The form factor and mean inverse radius of an electron screened by a frozen 1s cloud, for l = 0

One particle moves in the 3D continuum with H = −½∇² + V, where V = −1/r + (−1/r − 3/2) exp(−3r). Its lowest state with angular momentum l = 0 is ψ, with energy E₀. Enclose the form factor F = ⟨sin(qr)/(qr)⟩ at q = 3/2 and the mean inverse radius ⟨1/r⟩, using trial functions that are exp(−κr) times a polynomial of n terms. Bounds are rounded outwards. Widths are taken from the printed bounds; other table entries, intermediate steps and diagnostics use unrounded values.

The bound τ is rounded up, except where it multiplies another number. The table's energies E are rounded up too.

The cloud's potential is positive, so V ≥ −2/r, and the second l = 0 level is at least that Coulomb problem's, β = −1/2.

Take the radial trial function φ = (1 + r/10)g, with g = exp(−2r). Averages over the density g²r² are [rᵏ exp(−μr)] = 32(k + 2)!/(4 + μ)^(k + 3). Hφ = hg, with h = 9/(10r) − 17/10 − r/5 + (−1/r − 8/5 − 3r/20) exp(−3r). The squared norm is 1 + 3/20 + 3/400 = 463/400, while [(1 + r/10)h] = 9/5 − 161/100 − 111/400 − 3/200 − 32/49 − 544/1715 − 1488/60025 − 288/420175 ≈ −1.09824 and [h²] ≈ 1.09145. So E ≈ −0.94880, which before rounding leaves the variance σ² ≈ 0.042716. By Temple and Eckart, φ's angle to ψ has tan θ ≤ τ = σ/(β − E) = 0.20668/0.44880 ≈ 0.46052.

Expanding ⟨ψ|A|φ⟩ about either state shows that their means differ by at most τ(Δ + Δ_ψ), where Δ and Δ_ψ are the standard deviations of A in φ and ψ. For A = sin(3r/2)/(3r/2), φ has ⟨A⟩ ≈ 0.7506 and ⟨A²⟩ ≈ 0.61821, so Δ = 0.2343. The gap limits ψ's spread: Aψ's excited part has the energy ½⟨A′²⟩, so Δ_ψ² ≤ ⟨A′²⟩/(2(β − E)) ≤ 0.7917², as |A′| ≤ 3/4. So ⟨A⟩ ≤ 0.7506 + 0.4605×(0.2343 + 0.7917) ≈ 1.23, and likewise ⟨A⟩ ≥ 0.278. Trivially, also ⟨A⟩ ≤ 1.

For A = 1/r, φ has ⟨A⟩ = 883/463 ≈ 1.907 and ⟨A²⟩ = 3364/463, so Δ = 1.905. For l = 0, the kinetic energy T obeys T/2 − 2/r ≥ −4, so T ≤ 2(H + 4), and Hardy's 1/r² ≤ 8T gives Δ_ψ² ≤ 48.82 − ⟨A⟩² ≤ 6.972², with the lower bound found next. So ⟨A⟩ ≤ 1.907 + 0.4605×(1.905 + 6.972) < 5.996. From below, A ≥ 0 is enough (Weinhold): ⟨A⟩ ≥ ⟨ψ|A|φ⟩²/1.907 ≥ (1.907 − 0.4605×1.905)²/(1.907(1 + τ²)) ≈ 0.4588.

Each row takes the round κ with the least τ, in a range set by a numerical estimate of ⟨r⟩, with round coefficients up to n = 2 and Ritz vectors beyond, all evaluated in exact rationals. The times leave out the search:
n | κ | ms | E | σ | τ | F in φ | in ψ | ⟨1/r⟩ in φ | in ψ
1 | 2 | 0.5 | −0.932944 | 0.252 | 0.582 | 0.7686 | [0.17, 1.00] | 2.000 | [0.26, 7.24]
2 | 2 | 1 | −0.948801 | 0.207 | 0.461 | 0.7506 | [0.27, 1.00] | 1.907 | [0.45, 6.00]
3 | 2 | 2 | −0.966210 | 0.0155 | 0.0334 | 0.6922 | [0.656, 0.728] | 1.736 | [1.61, 2.03]
4 | no smaller τ found | – | – | – | – | – | – | – | –
6 | 7/3 | 5 | −0.966269 | 0.00203 | 0.00436 | 0.6913 | [0.6867, 0.6960] | 1.734 | [1.718, 1.772]
8 | 5/2 | 9 | −0.966270 | 0.000571 | 0.00123 | 0.6913 | [0.6900, 0.6927] | 1.734 | [1.729, 1.745]
12 | 8/3 | 17 | −0.966270 | 3.32×10⁻⁵ | 7.13×10⁻⁵ | 0.69134 | [0.69126, 0.69142] | 1.73411 | [1.73385, 1.73472]

The last intervals are 0.023% and 0.050% of their middles wide. Finite differences (uncertified) give F = 0.6913 and ⟨1/r⟩ = 1.734, and the rest of the spectrum from −0.161, so β keeps 58% of the gap. The worked φ's true tan θ is 0.12, against 0.47. For F, the true Δ_ψ is 0.284, against the last row's bound of 0.777.